Forces and potentials from energy bounds for ¹Ag, ³Bu and ¹Bu in He₂H₂⁴⁺ (trans chain, R = 1.5 bohr)

Two electrons move in the continuum around fixed nuclei: H(1), He(1), He(2) and H(2) form a chain with bonds R, bond angles of 120° and a dihedral angle of 180°, where R = 1.5. In atomic units Ĥ = h₁ + h₂ + 1/r₁₂, with h = −∇²/2 − 1/r_H(1) − 2/r_He(1) − 2/r_He(2) − 1/r_H(2). Energies omit the nuclear repulsion, 2·2/1.5 + 4/1.5 + 2·2/2.598 + 1/3.969 ≈ 7.125. The point group is C2h, with H(1) at (1.50, 1.30, 0), He(1) at (0.75, 0, 0), He(2) at (−0.75, 0, 0) and H(2) at (−1.50, −1.30, 0). In each of the sectors ¹Ag (totally symmetric), ³Bu (transforming like x) and ¹Bu, the levels are E₀ ≤ E₁ ≤ …, with each multiplet counted once. What does an enclosure of E₀ prove about the exact state?

Bounds are rounded outwards (lower ones and ρ down, upper ones up), and the factor 2λ + 2c − s is rounded up. Relative widths come from the printed numbers.

Certified lower bounds on the levels of h include −4.687 (1ag), −3.897 (1bu), −2.660 (2bu), −2.479 (2ag) and −1.957 (3bu). Their sums bound the levels of Ĥ, as the repulsion is positive. Bazley's projection, 1/r₁₂ ≥ (Q r₁₂ Q)⁻¹ with Q spanned by the pairs of 33 orbitals, restores part of it:

sector | some low configurations without repulsion | Bazley's E₀ ≥ | Bazley's E₁ ≥
¹Ag | (1ag)² −9.374, (1bu)² −7.794, 1ag 2ag −7.166 | −8.480 | −6.960
³Bu | 1ag 1bu −8.584, 1ag 2bu −7.347, 1ag 3bu −6.644 | −7.979 | −6.803
¹Bu | 1ag 1bu −8.584, 1ag 2bu −7.347, 1ag 3bu −6.644 | −7.509 | −6.724

A normalized ψ of K correlated Gaussians has λ = ⟨Ĥ⟩ and r = (Ĥ − λ)ψ. Even with half its kinetic energy, h is certified to stay above −7.2. So with T the electrons' kinetic energy and any s > 0, Ĥ + c ≥ (T + s)/2 for c = 14.4 + s/2. Given ρ ≤ E₁ and μ ≥ ⟨r|(Ĥ + c)⁻¹|r⟩, the weighted Temple inequality bounds λ − E₀ by ε = μ(ρ + c)/(ρ − λ). Where Bazley's bound on E₀ is closer, ε is the distance to that. The part χ of ψ orthogonal to the exact state lies above ρ and has ⟨χ|Ĥ − E₀|χ⟩ ≤ ε, so ‖χ‖² ≤ b = ε/(ρ − λ) and ⟨χ|T|χ⟩ ≤ τ = 2ε + (2λ + 2c − s)b. By hydrogen's inequality ⟨χ|1/r|χ⟩ ≤ ‖χ‖‖∇χ‖, its 1/r₁₂ is at most √(bτ), and its Σ1/r over both electrons twice that. For an operator A ≥ 0, √⟨A⟩ obeys the triangle inequality, so the exact mean lies between the two values (√⟨ψ|A|ψ⟩ ± √⟨χ|A|χ⟩)², once the larger is divided by 1 − b. Each step is rounded outwards, with μ covering the rounding of λ, and each ± has one more unit in its last digit for the rounding of the root before it.

¹Ag has ρ = −6.96, s = 2 and c = 15.4. Some smaller bases give:

K | λ | μ | ε | b | τ | √(T in ψ) ± √τ | exact T
32 | −8.43362 | 0.00144 | 0.00825 | 0.00560 | 0.0834 | 1.888 ± 0.290 | [2.5, 4.8]
64 | −8.43410 | 0.000186 | 0.00107 | 0.000726 | 0.0109 | 1.888 ± 0.106 | [3.17, 3.98]
128 | −8.434170 | 1.91×10⁻⁵ | 0.000110 | 7.47×10⁻⁵ | 0.00112 | 1.8884 ± 0.0336 | [3.44, 3.70]

At K = 256 (61 s), λ = −8.4341766 and μ = 2.23×10⁻⁶. Rounding up, ε = 0.0000128, b = 0.0000128/1.4741766 = 8.69×10⁻⁶, τ = 2·0.0000128 + 11.94·8.69×10⁻⁶ = 0.000130 and √(bτ) = 3.37×10⁻⁵.

A | mean in ψ | its root ± √(bound in χ) | exact mean | relative width
T | 3.56601 | 1.8884 ± 0.0116 | [3.522, 3.611] | 2.5%
1/r₁₂ | 0.831465 | 0.91185 ± 0.00582 | [0.820, 0.843] | 2.8%
Σ1/r_H(1) | 1.065819 | 1.03239 ± 0.00822 | [1.048, 1.083] | 3.3%
Σ1/r_He(1) | 2.675004 | 1.63554 ± 0.00822 | [2.648, 2.702] | 2.0%

³Bu has ρ = −6.803, s = 2 and c = 15.4. Some smaller bases give:

K | λ | μ | ε | b | τ | √(T in ψ) ± √τ | exact T
32 | −7.96172 | 0.00117 | 0.00869 | 0.00750 | 0.114 | 2.118 ± 0.339 | [3.1, 6.1]
64 | −7.96213 | 0.000141 | 0.00105 | 0.000906 | 0.0138 | 2.117 ± 0.119 | [3.9, 5.1]
128 | −7.962179 | 1.68×10⁻⁵ | 0.000125 | 0.000108 | 0.00165 | 2.1175 ± 0.0408 | [4.31, 4.66]

At K = 256 (58 s), λ = −7.9621844 and μ = 2.44×10⁻⁶. Rounding up, ε = 0.0000181, b = 0.0000181/1.1591844 = 1.57×10⁻⁵, τ = 2·0.0000181 + 12.88·1.57×10⁻⁵ = 0.000239 and √(bτ) = 6.13×10⁻⁵.

A | mean in ψ | its root ± √(bound in χ) | exact mean | relative width
T | 4.48377 | 2.1175 ± 0.0156 | [4.41, 4.56] | 3.3%
1/r₁₂ | 0.599968 | 0.77458 ± 0.00784 | [0.587, 0.613] | 4.3%
Σ1/r_H(1) | 1.10323 | 1.0503 ± 0.0112 | [1.079, 1.127] | 4.4%
Σ1/r_He(1) | 2.70986 | 1.6462 ± 0.0112 | [2.673, 2.748] | 2.8%

¹Bu has ρ = −6.724, s = 2 and c = 15.4. Some smaller bases give:

K | λ | μ | ε | b | τ | √(T in ψ) ± √τ | exact T
32 | −7.4057 | 0.00276 | 0.0352 | 0.0517 | 0.794 | 1.921 ± 0.893 | [1.0, 8.4]
64 | −7.40675 | 0.000421 | 0.00535 | 0.00784 | 0.121 | 1.921 ± 0.349 | [2.4, 5.2]
128 | −7.406891 | 4.62×10⁻⁵ | 0.000587 | 0.000860 | 0.0133 | 1.921 ± 0.117 | [3.25, 4.16]

At K = 256 (60 s), λ = −7.4069060 and μ = 6.22×10⁻⁶. Rounding up, ε = 0.0000791, b = 0.0000791/0.6829060 = 0.000116, τ = 2·0.0000791 + 13.99·0.000116 = 0.00179 and √(bτ) = 0.000456.

A | mean in ψ | its root ± √(bound in χ) | exact mean | relative width
T | 3.68900 | 1.9207 ± 0.0425 | [3.52, 3.86] | 9.2%
1/r₁₂ | 1.02627 | 1.0130 ± 0.0215 | [0.983, 1.071] | 8.6%
Σ1/r_H(1) | 1.12844 | 1.0623 ± 0.0303 | [1.06, 1.20] | 12%
Σ1/r_He(1) | 2.46632 | 1.5705 ± 0.0303 | [2.37, 2.57] | 8.1%

The total energy E is E₀ ∈ [λ − ε, λ] plus the centres' own [7.1249, 7.1250]. The virial theorem gives the force on a uniform stretch, −R dE/dR = E + ⟨T⟩:

state | E | E + ⟨T⟩ | dE/dR | the frame tends to
¹Ag | [−1.3093, −1.3091] | [2.2127, 2.3019] | [−1.535, −1.475] | expand
³Bu | [−0.8374, −0.8371] | [3.5726, 3.7229] | [−2.49, −2.38] | expand
¹Bu | [−0.2821, −0.2819] | [3.2379, 3.5781] | [−2.39, −2.15] | expand

The exact means are ordered (with overlapping ones in braces) as follows.
T: {¹Bu, ¹Ag} < ³Bu
1/r₁₂: ³Bu < ¹Ag < ¹Bu
Σ1/r_H(1): {¹Ag, ¹Bu, ³Bu}
Σ1/r_He(1): ¹Bu < {¹Ag, ³Bu}